Two electrons in an elliptic quantum dot

Two electrons in a trap with frequencies 1 and 3 have the relative Hamiltonian H = p² + ¼[x² + 9y²] + λ/r on ℝ², in oscillator units, with λ = 14. E₁ ≤ E₂ ≤ … are its triplet levels that are even in x and odd in y.

Bounds, including ρ, are rounded outwards (lower ones down, upper ones up). Gaps come from the printed numbers.

At λ = 0, the levels (i + ½) + 3(j + ½), with i even and j odd, begin with 5 at (0, 1), 7 at (2, 1), 9 at (4, 1), 11 at (0, 3), 11 at (6, 1), 13 at (2, 3), 13 at (8, 1), 15 at (4, 3), 15 at (10, 1) and 17 at (0, 5). The tangent 14/r ≥ 21/3.05 − 7r²/3.05³ takes 0.98687 off each squared trap frequency, leaving modes 0.1146 and 2.8307. So E₁ ≥ 11.188 from 6.8852 + 0.5 × 0.1146 + 1.5 × 2.8307 and E₂ ≥ 11.417 from 6.8852 + 2.5 × 0.1146 + 1.5 × 2.8307.

Trial functions are rᵏ sin lθ exp(−0.425r²), with θ the angle from the x axis and |l| ≤ k ≤ D. H sends rᵏ to (l² − k²)rᵏ⁻² + λrᵏ⁻¹ + (1.7k + 1.7)rᵏ + (1.5275 − 2 cos²θ)rᵏ⁺², and between l = 1, 3 and 5, cos²θ has diagonal 1/4, 1/2, 1/2 and couplings 1/4 and 1/4.

Levels rise with λ, and if Eₙ₊₁ ≥ ρ, a state with mean η < ρ and variance σ² proves Eₙ ≥ η − σ²/(ρ − η). So start from E₁₀ ≥ 17, and raise λ while the Ritz value of E₉ (D = 28) stays under that.
λ | Ritz values just below η | η − σ²/(ρ − η) | from here on
4.5 | 13.91, 14.57, 15.27, 16.44 | 16.8693 − 0.0013/(17 − 16.8693) | E₉ ≥ 16.859
5.5 | 13.14, 14.41, 14.92, 15.78 | 16.7615 − 0.0078/(16.859 − 16.7615) | E₈ ≥ 16.681
7.25 | 12.33, 13.83, 15.20, 15.53 | 16.6222 − 0.00045/(16.681 − 16.6222) | E₇ ≥ 16.614
10 | 12.17, 13.61, 14.95, 16.28 | 16.4906 − 0.0021/(16.614 − 16.4906) | E₆ ≥ 16.473
10.25 | 10.69, 12.27, 13.72, 15.06 | 16.3704 − 0.00027/(16.473 − 16.3704) | E₅ ≥ 16.367
13.25 | 11.75, 13.38, 14.94 | 16.3147 − 0.00081/(16.367 − 16.3147) | E₄ ≥ 16.299

At λ = 14, take ρ = 16.299. On the lowest three Ritz vectors, each negative eigenvalue μ of H − ρ against (H − ρ)² gives one of Lehmann's lower bounds ρ + 1/μ, from E₃ down. E₁'s gap is relative to its Coulomb shift 7.00.
D | functions | E₃ | E₂ | E₁ | σ² for E₁ | gap | time
4 | 6 | [12.59, 19.48] | ≤ 17.055 | ≤ 13.871 | 5.6 | – | 7 ms
6 | 12 | [13.19, 17.50] | [8.65, 15.42] | ≤ 12.745 | 3.7 | – | 9 ms
8 | 20 | [13.64, 16.59] | [11.61, 14.49] | ≤ 12.263 | 1.9 | – | 10 ms
12 | 42 | [14.02, 15.59] | [12.13, 13.77] | [11.14, 12.02] | 0.28 | 13% | 20 ms
16 | 72 | [14.62, 15.27] | [13.53, 13.65] | [11.9965, 12.0014] | 0.016 | 0.070% | 30 ms
24 | 156 | [15.2088, 15.2129] | [13.63361, 13.63376] | [12.0005980, 12.0006010] | 1.2×10⁻⁵ | 4.3×10⁻⁵% | 0.097 s
32 | 272 | [15.2126934, 15.2126972] | [13.633747138, 13.633747213] | [12.000600611, 12.000600613] | 3.5×10⁻⁹ | 2.9×10⁻⁸% | 0.22 s
Neither 7 nor 11.417 could have served as Temple's ρ for E₁. E₁'s trial state has weights 0.1164, 0.4291, 0.3024, 0.1139, 0.0303, 0.0065, 0.0012, 0.0002 in l = 1, 3, 5, 7, 9, 11, 13, 15, and under 0.0001 in each other l.